BN¹¹⁺ at a bond length of 0.4: finding a lower bound with a short, complete proof

An electron moves around two fixed nuclei on the z axis: A, of charge 7, at z = −0.2, and B, of charge 5, at z = 0.2. Its distances are a from A and b from B. E is the ground-state energy. In atomic units, without the constant Coulomb energy between A and B,
  H = −∇²/2 + V, with V = −7/a − 5/b.
A large variational calculation gives a computed E, which guides the searches but is not used in the proofs. The task is to prove a lower bound without a basis set, and to find an upper bound.

Use the prolate spheroidal coordinates λ = 5(a + b)/2 and μ = 5(a − b)/2, and let p = λ² − μ², so that λ ≥ 1, −1 ≤ μ ≤ 1 and V = 10μ/p − 60λ/p. The lowest state is unique and has no nodes, so it is a function of λ and μ. With Δ = ∇²,
  |∇λ|² = 25(λ² − 1)/p, |∇μ|² = 25(1 − μ²)/p, ∇λ·∇μ = 0, Δλ = 50λ/p, Δμ = −50μ/p.

The local energy of φ = exp(−S) is
  W = Hφ/φ = V + ΔS/2 − |∇S|²/2.
For any state ψ of this form, integration by parts gives ⟨ψ|H − W|ψ⟩ = ∫|∇ψ − ψ∇φ/φ|²/2 ≥ 0, so E ≥ inf W (Barta's inequality). Here S must be finite inside the region. It may have cusps, but no kink across a surface, which would add a delta function to W. To be checked by hand, the proof must be short, so allow at most 20 terms in the numerator of W minus a constant, as one fraction in λ and μ. Limits are for ε → 0⁺. Proved bounds are rounded outwards, the window comes from the printed bounds, and its percentage is rounded up.

A beam search adds simple terms to S one at a time, within that limit, with constants sized from the variational calculation. At each step it keeps up to three forms of S, judged by their gap to the computed E and the length of the numerator, and in all it tries about 130. The steps below retrace the winning form, and show in hindsight that all but the last fall short of the final bound. Each new term is compared with others that are picked afterwards, from those that do clearly worse, or from the best few of those that are too long for the search.

Start with S = αλ + βμ, for which
  W = −25α²(λ² − 1)/(2p) − 25β²(1 − μ²)/(2p) + 5(5α − 12)λ/p + 5(2 − 5β)μ/p.
A search over simple configurations finds a few that bound inf W from above.
  At λ = 1, μ = ε − 1 (at A), εW tends to C₁ = 25α/2 + 25β/2 − 35, which must not be negative.
  At λ = 1.5, μ = 1 (on the axis, 0.10 from B), W is W₁ = −25α²/2 + 30α − 20β − 64.
So inf W ≤ W₁ + 8C₁/5 = −25α²/2 + 50α − 120 = −70 − 25(α − 2)²/2. Whatever the coefficients, that is at most −70.

Some candidates for a term γf, with all the coefficients optimized (computed):
  f | terms in the numerator | best γ | inf W
  μ²/(3 + λ) | 24 | −2.0 | −41
  μ² | 7 | −0.44 | −41
  ln(2 + λ² − μ²) | 22 | 1.2 | −47
  μ³ | 8 | no gain (meaning under about 1% of what is left to gain)
  λ/(3 + λ) | 17 | no gain
  ln(2 + μ) | 11 | 2.8 | −45
The winning form has f = μ², for which Δf = 50(1 − 3μ²)/p, so that S = αλ + βμ + γμ² and
  W = 25γ(1 − μ²)/p − 25α²(λ² − 1)/(2p) + 5(5α − 12)λ/p + 5(2 − 5β)μ/p − 50γμ²/p − 25(1 − μ²)(β + 2γμ)²/(2p).
A search over simple configurations finds a few that bound inf W from above.
  At λ = 1.25, μ = −2/3 (0.12 from A), W is W₁ = −2025α²/322 − 1000β²/161 + 8000βγ/483 − 16000γ²/1449 + 4500α/161 + 2400β/161 − 1200γ/161 − 1680/23.
  At λ = 1.5, μ = 1 (on the axis, 0.10 from B), W is W₂ = −25α²/2 + 30α − 20β − 40γ − 64.
  At λ = 2, μ = −1 (on the axis, 0.20 from A), W is W₃ = −25α²/2 + 50α/3 + 25β/3 − 50γ/3 − 130/3.
So inf W ≤ 7889W₁/11460 + 1279W₂/11460 + W₃/5 = −9425α²/1146 − 2450β²/573 + 19600βγ/1719 − 39200γ²/5157 + 29707α/1146 + 1852β/191 − 7408γ/573 − 63118/955, which is concave. Whatever the coefficients, that is at most −40.1.

Some candidates for a term δf, with all the coefficients optimized (computed):
  f | terms in the numerator | best δ | inf W
  λ² | 9 | no gain
  ln(5 + λ² − μ²) | 28 | 0.34 | −40.57
  μ³ | 9 | −0.11 | −38.99
  ln(0.5 + λ + μ) | 21 | −0.069 | −40.37
  λμ | 11 | no gain
  ln(1 + λ) | 12 | −0.35 | −40.27
  μ/λ | 15 | −0.049 | −40.71
The winning form has f = μ³, for which Δf = 150(μ − 2μ³)/p, so that S = αλ + βμ + γμ² + δμ³ and
  W = 25γ(1 − μ²)/p − 25α²(λ² − 1)/(2p) + 5(5α − 12)λ/p + 5(2 − 5β)μ/p + 75δμ(1 − μ²)/p − 50γμ²/p − 75δμ³/p − 25(1 − μ²)(β + 2γμ + 3δμ²)²/(2p).
A search over simple configurations finds a few that bound inf W from above.
  At λ = 1.5, μ = −1 (on the axis, 0.10 from A), W is W₁ = −25α²/2 + 30α + 20β − 40γ + 60δ − 80.
  At λ = 1.25, μ = −0.5 (0.15 from A), W is W₂ = −75α²/14 − 50β²/7 + 100βγ/7 − 75βδ/7 − 50γ²/7 + 75γδ/7 − 225δ²/56 + 500α/21 + 200β/21 + 100γ/21 − 100δ/7 − 1280/21.
  At λ = 1.5, μ = 2/3 (0.17 from B), W is W₃ = −225α²/26 − 50β²/13 − 400βγ/39 − 400βδ/39 − 800γ²/117 − 1600γδ/117 − 800δ²/117 + 270α/13 − 120β/13 − 60γ/13 + 40δ/13 − 600/13.
So inf W ≤ W₁/5 + 27W₂/50 + 13W₃/50 = −107α²/14 − 34β²/7 + 106βγ/21 − 355βδ/42 − 355γ²/63 + 281γδ/126 − 3979δ²/1008 + 849α/35 + 236β/35 − 232γ/35 + 178δ/35 − 2132/35, which is concave. Whatever the coefficients, that is at most −38.76.

Some candidates for a term ηf, with all the coefficients optimized (computed):
  f | terms in the numerator | best η | inf W
  μ⁶ | 14 | no gain
  μ⁴ | 11 | 0.0066 | −38.97
  ln(1 + λ) | 16 | −0.38 | −38.45
  ln(3 + λ − μ) | 27 | −0.40 | −38.90
The winning form has f = ln(1 + λ), for which Δf = 25/(λ² − μ²), so that S = αλ + βμ + γμ² + δμ³ + η ln(1 + λ).
The optimum has α ≈ 1.75, β ≈ 0.611, γ ≈ −0.475, δ ≈ −0.107 and η ≈ −0.384. To leave room to round the coefficients, aim for E ≥ −38.5.

Round the coefficients to fractions one at a time, optimizing the rest again. Repeat with larger denominators, and keep the shortest proof found. With S = 1.754λ + 0.612μ − 0.476μ² − 0.108μ³ − 0.384 ln(1 + λ),
  p(V + 38.5) = 38.5λ² − 60λ + 10μ − 38.5μ²
  pΔS/2 = 43.85λ − 9.6λ/(1 + λ) + 4.8(λ² − 1)/(1 + λ)² − 11.9 − 23.4μ + 35.7μ² + 16.2μ³
  p|∇S|²/2 = 12.5(1.754 − 0.384/(1 + λ))²(λ² − 1) + 12.5(1 − μ²)(0.612 − 0.952μ − 0.324μ²)²
The variables separate, as p(W + 38.5) = F + G with
  F = −16.15λ + 38.5λ² − 9.6λ/(1 + λ) + 4.8(λ² − 1)/(1 + λ)² − 12.5(1.754 − 0.384/(1 + λ))²(λ² − 1)
  G = −11.9 − 13.4μ − 2.8μ² + 16.2μ³ − 12.5(1 − μ²)(0.612 − 0.952μ − 0.324μ²)²
Numerically, F is lowest near λ = 1.16, at 17.539, and G near μ = 0.62, at −17.505. As p > 0, it is enough to prove F ≥ 17.52 and G ≥ −17.52.
Clearing the denominators of F,
  N = 20000(1 + λ)(F − 17.52) = 22825 − 37135λ + 14639λ² + 871λ³
Put λ = 1 + w, with w ≥ 0. Then
  N = 1200 − 5244w + 17252w² + 871w³
Rounding each coefficient down gives N ≥ 10Q, where
  Q = 120 − 530w + 1700w² + 87w³
    Its terms come closest to cancelling near w = 0.26, so try simple squares, including some that are small there, and choose among them by linear programming:
    = 100(1 − 4w)² + 20 + 270w + 100w² + 87w³
Clearing the denominators of G,
  M = 5000(17.52 + G) = 4691 + 5828μ − 22449μ² − 30384μ³ + 25297μ⁴ + 38556μ⁵ + 6561μ⁶
Put μ = 1 − 2v, with 0 ≤ v ≤ 1. Then
  M = 28100 − 406224v + 2088624v² − 4700672v³ + 5063872v⁴ − 2493504v⁵ + 419904v⁶
    = 137(1 − v)(12 − 79v + 80v²)² + 304(1 − v)²(9 − 60v + 64v²)²/3 + 50(1 − 5v)²(1 − v) + 2v³(1 − v)²(2473 + 6894v)/3 + (1 − v)⁴(114 + 118v + 229v²) + 247v³/3 + 53v⁶/3
In the final forms, every term is a product of squares and of factors that are nonnegative in the allowed ranges, so W ≥ −38.5 everywhere, and E ≥ −38.5.

For an upper bound, try ψ = P exp(−S), with S = αλ and P a polynomial. With the parameters optimized (computed), a constant polynomial gives −35.359. Add up to three more terms, one at a time, for as long as each closes at least 5% of the gap to the computed E and leaves the working short.
For the first of them, 10 candidates are tried. The best, and a few of those that do clearly worse, would give:
  λ: −35.365
  λμ²: −36.374
  μ⁴: −36.247
  μ: −36.627
  μ²: −36.465
Keep μ.
The other nine are tried for the next term, and are listed in the same way:
  μ³: −36.672
  λ: −36.627
  μ²: −38.082
  μ⁴: −37.802
  λμ: −36.627
Keep μ².
The other eight are tried for the next term, and are listed in the same way:
  μ⁴: −38.091
  μ³: −38.171
  λμ: −38.082
  λ²: −38.084
Keep μ³.

Take S = 8λ/5 and P = 14 − 9μ + 11μ² − 4μ³. By the variational principle E ≤ ⟨WP² + |∇P|²/2⟩/⟨P²⟩, where ⟨X⟩ is the mean of X with weight exp(−2S). Here
  W = V + ΔS/2 − |∇S|²/2 = 2(16 − 10λ + 5μ − 16λ²)/p
  P² = 196 − 252μ + 389μ² − 310μ³ + 193μ⁴ − 88μ⁵ + 16μ⁶
  |∇P|²/2 = 25(81 − 396μ + 619μ² − 132μ³ − 556μ⁴ + 528μ⁵ − 144μ⁶)/(2p)
The volume element is proportional to λ² − μ², with μ from −1 to 1 and λ from 1 to ∞. Every integrand is then a polynomial times exp(−kλ), and the integrals Aₙ of λⁿ exp(−kλ) obey Aₙ = A₀ + nAₙ₋₁/k.
With the exact means, ⟨P²⟩ ≈ 332.726 and ⟨WP² + |∇P|²/2⟩ ≈ −12700.4, which proves E ≤ −38.170.

Together, −38.5 ≤ E ≤ −38.170, a window of 0.33. The continuum starts at 0, so the state is bound, and the window is at most 0.87% of its binding energy.